Building a superpotential for a Song–Lin-type potential for bottomonium, one function at a time

In the continuum in three dimensions, H = −0.2∇² + V(r), in GeV and GeV⁻¹, for two quarks of mass 5, with V(r) = −0.6/√r + 0.5√r. Bound the lowest level E with ℓ = 2 and with ℓ = 4 by factorizing H. Errors are relative to the kinetic energy.

Bounds are rounded outwards (lower ones down, upper ones up). Errors come from the printed numbers, unless stated otherwise.

For ℓ = 2 and any φ(r), let A = d/dr − 3/r + φ. On reduced radial functions H = 0.2A†A + L, where L = V + 0.2(φ′ + 6φ/r − φ²), so E ≥ inf L (Barta), as A†A ≥ 0. If the solution of Au = 0 has a finite norm and energy, it gives the upper bound ⟨L⟩. Maximizing inf L is a convex problem. Of 29 candidate terms, each step adds the one that does best and can be rounded and proved in interval arithmetic, with near ties going to the shorter formula. A few of the others, picked by rank, are compared with it, using unrounded and uncertified optima. The tables give each step's bounds, L at a few radii, and the time to round and prove the lower bound. Errors are measured from the middle of the node count's interval.

1. Alone, r^(1/4) leaves an error of 7.6%. Using a constant instead would make it 2.1 times as large, and using 1/(10 + r) instead would make it 3.0 times as large. With φ = 0.96r^(1/4), L = 1.2/r^(3/4) − 0.6/√r + 0.31568√r ≥ 0.722, tightest at r ≈ 2.6. Here u = r³ exp(−0.768r^(5/4)).
2. Adding r e^(−0.1r) removes 97% of the error. That gain would be 99% as large with r/√(25 + r²), 5.8% with 1/(5 + r) and under 1% with 1/r. With φ = 0.494r^(1/4) + 0.2825r e^(−0.1r), L = 0.6175/r^(3/4) − 0.6/√r + 0.4511928√r + 0.3955e^(−0.1r) − 0.00565r e^(−0.1r) − 0.055822r^(5/4) e^(−0.1r) − 0.01596125r²e^(−0.2r) ≥ 0.74401, tightest at r ≈ 1.9 and 3.6. Here u = r³ exp(−0.3952r^(5/4) + 28.25e^(−0.1r) + 2.825r e^(−0.1r)).
3. Adding r e^(−0.25r²) removes 62% of the error. That gain would be 51% as large with r/(0.25 + r²), 9.0% with 1/(2 + r) and under 1% with 1/r. With φ = 0.4r^(1/4) + 0.33237r e^(−0.1r) + 0.0362r e^(−0.25r²), φ′ = 0.1/r^(3/4) + 0.033237(10 − r)e^(−0.1r) + 0.0181(2 − r²)e^(−0.25r²) and L ≥ 0.74447, tightest at r ≈ 2.2 and 4.5.
4. Adding r e^(−0.01r²) removes 46% of the error. That gain would be 95% as large with r/(0.25 + r²). With φ = 0.4r^(1/4) + 0.38r e^(−0.1r) + 0.02896r e^(−0.25r²) − 0.03757r e^(−0.01r²), φ′ = 0.1/r^(3/4) + 0.038(10 − r)e^(−0.1r) + 0.01448(2 − r²)e^(−0.25r²) + 0.0007514(r² − 50)e^(−0.01r²) and L ≥ 0.7446, tightest at r ≈ 1.3, 2.5 and 4.1.
5. Adding r/√(25 + r²) removes 88% of the error. That gain would be 53% as large with r/(25 + r²). With φ = 0.31r^(1/4) + 1.52r e^(−0.1r) − 0.01993r e^(−0.25r²) − 0.177r e^(−0.01r²) − 3.92061r/√(25 + r²), φ′ = 0.0775/r^(3/4) + 0.152(10 − r)e^(−0.1r) + 0.009965(r² − 2)e^(−0.25r²) + 0.00354(r² − 50)e^(−0.01r²) − 98.01525/(25 + r²)^(3/2) and L ≥ 0.744734, tightest at r ≈ 1.9 and 3.0.

A validated node count gives 0.744752702 < E < 0.744752703, with a kinetic energy near 0.299.
step | lower | error | upper | error | L(1) | L(1.9) | L(2.7) | L(3.7) | L(5) | time
1 | 0.722 | 7.6% | 0.7467 | 0.65% | 0.916 | 0.741 | 0.723 | 0.745 | 0.796 | 10 ms
2 | 0.74401 | 0.25% | 0.7447608 | 0.0027% | 0.7579 | 0.74401 | 0.74438 | 0.74405 | 0.74805 | 40 ms
3 | 0.74447 | 0.095% | 0.74475357 | 0.00029% | 0.74540 | 0.74451 | 0.74469 | 0.74490 | 0.74510 | 70 ms
4 | 0.7446 | 0.051% | 0.7447538 | 0.00037% | 0.74555 | 0.74473 | 0.74462 | 0.74466 | 0.74586 | 0.1 s
5 | 0.744734 | 0.0063% | not found | – | 0.744810 | 0.744736 | 0.744737 | 0.744753 | 0.744778 | 0.2 s

Refitting without one term multiplies the final unrounded error by ∞ (r^(1/4)), 11 (r e^(−0.1r)), 3.8 (r e^(−0.25r²)), 11 (r e^(−0.01r²)) and 8.4 (r/√(25 + r²)). At step 5 the dual optimum (uncertified), the lowest-energy distribution that these terms can't rule out, puts probabilities 0.052, 0.278, 0.567 and 0.103 at r ≈ 1.19, 1.89, 2.98 and 4.71. Its ⟨r⟩ ≈ 2.76 and ⟨V⟩ ≈ 0.445 compare with the true 2.76 and 0.446.

For ℓ = 4, L = V + 0.2(φ′ + 10φ/r − φ²).

1. Alone, r^(1/4) leaves an error of 5.1%. Using a constant instead would make it 2.0 times as large, and using 1/r^(1/4) instead would make it 3.0 times as large. With φ = 0.9r^(1/4), L = 1.845/r^(3/4) − 0.6/√r + 0.338√r ≥ 1.028, tightest at r ≈ 4.0. Here u = r⁵ exp(−0.72r^(5/4)).
2. Adding r/(4 + r²) removes 95% of the error. That gain would be 99% as large with r/√(100 + r²). With φ = 1.16r^(1/4) − 1.918r/(4 + r²), L = 2.378/r^(3/4) − 0.6/√r + 0.23088√r − 4.2196/(4 + r²) + 0.889952r^(5/4)/(4 + r²) + 0.0314552r²/(4 + r²)² ≥ 1.04399, tightest at r ≈ 2.8 and 5.0. Here u = r⁵ (4 + r²)^(0.959) exp(−0.928r^(5/4)).
3. Adding r/√(100 + r²) removes 26% of the error. That gain would be 59% as large with r e^(−0.01r²). With φ = 0.8r^(1/4) − 0.84r/(4 + r²) + 0.7926r/√(100 + r²), φ′ = 0.2/r^(3/4) + 0.84(2 + r)(r − 2)/(4 + r²)² + 79.26/(100 + r²)^(3/2) and L ≥ 1.04419, tightest at r ≈ 3.3 and 5.5.

A validated node count gives 1.0447602 < E < 1.0447603, with a kinetic energy near 0.329.
step | lower | error | upper | error | L(2) | L(3.1) | L(4.1) | L(5.3) | L(7) | time
1 | 1.028 | 5.1% | 1.0464 | 0.50% | 1.151 | 1.044 | 1.028 | 1.046 | 1.096 | 9 ms
2 | 1.04399 | 0.23% | 1.044775 | 0.0045% | 1.0553 | 1.04416 | 1.04446 | 1.04406 | 1.04877 | 30 ms
3 | 1.04419 | 0.17% | 1.044773 | 0.0039% | 1.0575 | 1.04426 | 1.04437 | 1.04420 | 1.04565 | 50 ms

At step 3 the dual optimum (uncertified), the lowest-energy distribution that these terms can't rule out, puts probabilities 0.55 and 0.45 at r ≈ 3.2 and 5.4. Its ⟨r⟩ ≈ 4.19 and ⟨V⟩ ≈ 0.714 compare with the true 4.19 and 0.716.

These factorizations alone put the excitation energy between 0.29943 and 0.30004.